Exactly solvable pieces for the spin-1/2 Heisenberg model on a partly diamond-decorated Union Jack lattice, J = (−1, 1, 2/3)

Spins 1/2 sit on the infinite Union Jack lattice with each bond of one kind replaced by a bonded pair of sites, each joined to both its ends. Its 2D cell has six sites (A, B, C1 to C4), and C1(0,−1) is C1 shifted by (0,−1) cells. Each cell's 14 bonds form three symmetry classes:
class 1, J₁ = −1: A–C1, A–C1(0,−1), A–C2, A–C2(1,0), A–C3, A–C3(1,0), A–C4, A–C4(0,−1) (making a connected net)
class 2, J₂ = 1: C1–C4, C2–C3 (making dimers)
class 3, J₃ = 2/3: A–B, A–B(1,0), A–B(0,1), A–B(1,1) (original bonds, making a connected net)
H = Σ J Sᵢ·Sⱼ counts each bond once, with ħ = 1. Bound the ground-state energy per site, e.

Decimal bounds are rounded outwards (lower ones down, upper ones up). Gaps and percentages come from the printed numbers.

Let cₖ be the mean of ⟨S·S⟩ over class k. The classes have 4/3, 1/3 and 2/3 bonds per site, so e = −(4/3)c₁ + (1/3)c₂ + (4/9)c₃. An operator inequality on a small piece, averaged over its symmetry copies, constrains c₁, c₂ and c₃ in any state. Minimizing e under such constraints gives a lower bound. A piece's sites are numbered as listed, and a sum of spins shares its letter with its quantum number.

Single bonds allow −3/4 ≤ c₁, c₂, c₃ ≤ 1/4, so e ≥ −11/12, with the optimum c = (1/4, −3/4, −3/4).

Stars.
(a) On the four-arm star {A, B, B(1,0), B(0,1), B(1,1)}, K = S₂+S₃+S₄+S₅ and T = S₁+K give S₁·K = (1/2)T(T+1) − (1/2)K(K+1) − 3/8, with minimum −3/2 at (K, T) = (2, 3/2) (next −1 at (1, 1/2), then 0 at (0, 1/2)). Its four bonds of class 3 give 4c₃ ≥ −3/2, which the last optimum's −3 violates.
By c₁ ≤ 1/4, c₂ ≥ −3/4 and (a), e = (4/3)(−c₁) + (1/3)c₂ + (1/9)(4c₃) ≥ −1/3 − 1/4 − 1/6 = −3/4, now at c = (1/4, −3/4, −3/8).

Simplices gain nothing, as c = (1/4, −3/4, −3/8) still satisfies the one inequality kept for these pieces: 2c₁ + c₂ ≥ −3/4, from equal weights on the triangle {A, C1, C4}.

Complete multipartite pieces.
(b) On the square {A, A(1,0), B(1,0), B(1,1)} (opposite corners first), K = S₁+S₂, L = S₃+S₄ and T = K+L give K·L = (1/2)T(T+1) − (1/2)L(L+1) − (1/2)K(K+1), with minimum −2 at (K, L, T) = (1, 1, 0) (next −1 at (1, 1, 1)). Its four bonds of class 3 give 4c₃ ≥ −2, which the last optimum's −3/2 satisfies.
They gain nothing, as c = (1/4, −3/4, −3/8) still satisfies all 5 inequalities kept for these pieces. The others aren't listed here.

Pieces with weighted inner bonds.
(c) On the triangle {A, C1, C4}, K = S₂+S₃ and T = S₁+K give −2S₁·K + S₂·S₃ = −T(T+1) + (3/2)K(K+1), with minimum −3/4 at (K, T) = (0, 1/2) and (1, 3/2) (next 9/4 at (1, 1/2)). Its bonds 1–2, 1–3 (class 1) and 2–3 (class 2), counted with their weights, give −4c₁ + c₂ ≥ −3/4, which the last optimum's −7/4 violates.
By (a) and (c), e = (1/9)(4c₃) + (1/3)(−4c₁ + c₂) ≥ −1/6 − 1/4 = −5/12, now at c = (0, −3/4, −3/8).

Trial states give upper bounds.
Put B down and A, C1, C2, C3 and C4 up in every cell. Then 0 of 8, 0 of 2 and 4 of 4 bonds are antiparallel, so c = (1/4, 1/4, −1/4) and e ≤ −13/36 < −0.3611.
On each antiparallel bond, with i up and j down, now apply exp(−2iθ SˣᵢSʸⱼ), and write s = sin θ, u = cos θ. These gates commute, and a partner of spin S shortens a site's mean spin by u^(2S). Summing 2S over a site's partners gives m = 4 (A, B) and 0 (C1, C2, C3, C4). With g = uᵐ⁻¹, a gated bond's ⟨S·S⟩ is multiplied by gᵢgⱼ + s(gᵢ + gⱼ), and any other's by u^(2S) for each partner that its ends don't share:
  c₁ = (1/4)u⁴
  c₂ = 1/4
  c₃ = −(1/4)u⁶ − (1/2)su³
At s = 0.11, c ≈ (0.2440, 0.25, −0.2950) and e ≤ −0.3731.
Or isolate the bond {A, B} and the bonds {C1, C4} and {C2, C3}, repeated in every cell. Rotation-averaged ground states make all other bonds vanish. So e ≤ (−1/2 − 2 × 3/4)/6 = −1/3 < −0.3333.

Each row keeps the pieces above it, except in the last column. Gaps run from the exact fractions above to the −0.3731 of the gated state, relative to its magnitude.
pieces added | inequalities kept for these pieces (the strongest for each left side) | e ≥ | gap | e ≥ from these and single bonds
single bonds | 6 | −0.9167 | 146% | −0.9167
stars | 9 | −0.7500 | 101% | −0.7500
simplices | 1 | −0.7500 | 101% | −0.9167
complete multipartite pieces | 5 | −0.7500 | 101% | −0.8056
pieces with weighted inner bonds | 19 | −0.4167 | 12% | −0.5834
The last column also rests on:
  for complete multipartite pieces, e = (4/3)(−c₁) + (1/3)c₂ + (1/9)(4c₃) ≥ −1/3 − 1/4 − 2/9 = −29/36
  for pieces with weighted inner bonds, e = (4/9)c₃ + (1/3)(−4c₁ + c₂) ≥ −1/3 − 1/4 = −7/12
Of the inequalities kept in all rows together, 30 aren't printed above, as no bound in the table needs them.

So −0.4167 ≤ e ≤ −0.3731. The gated state leaves slack 0.3200 in (a) and 0.0240 in (c). Multiplied by 1/9 and 1/3, that is 82% and 18% of the gap of 0.0436. With e ≤ −0.3731, single bonds and the lettered inequalities force c₁ ≥ −0.033; −0.375 ≤ c₃ ≤ −0.276. Separable pairs have c₃ ≥ −1/4, so there are entangled bonds in class 3.

Varying J₂ alone needs no new inequality. The bound is then a broken line:
J₂ | optimal c | e ≥
0 to 1 | (1/4, 1/4, −3/8) | −1/2 + (1/12)J₂
1 to 2 | (0, −3/4, −3/8) | −1/6 − (1/4)J₂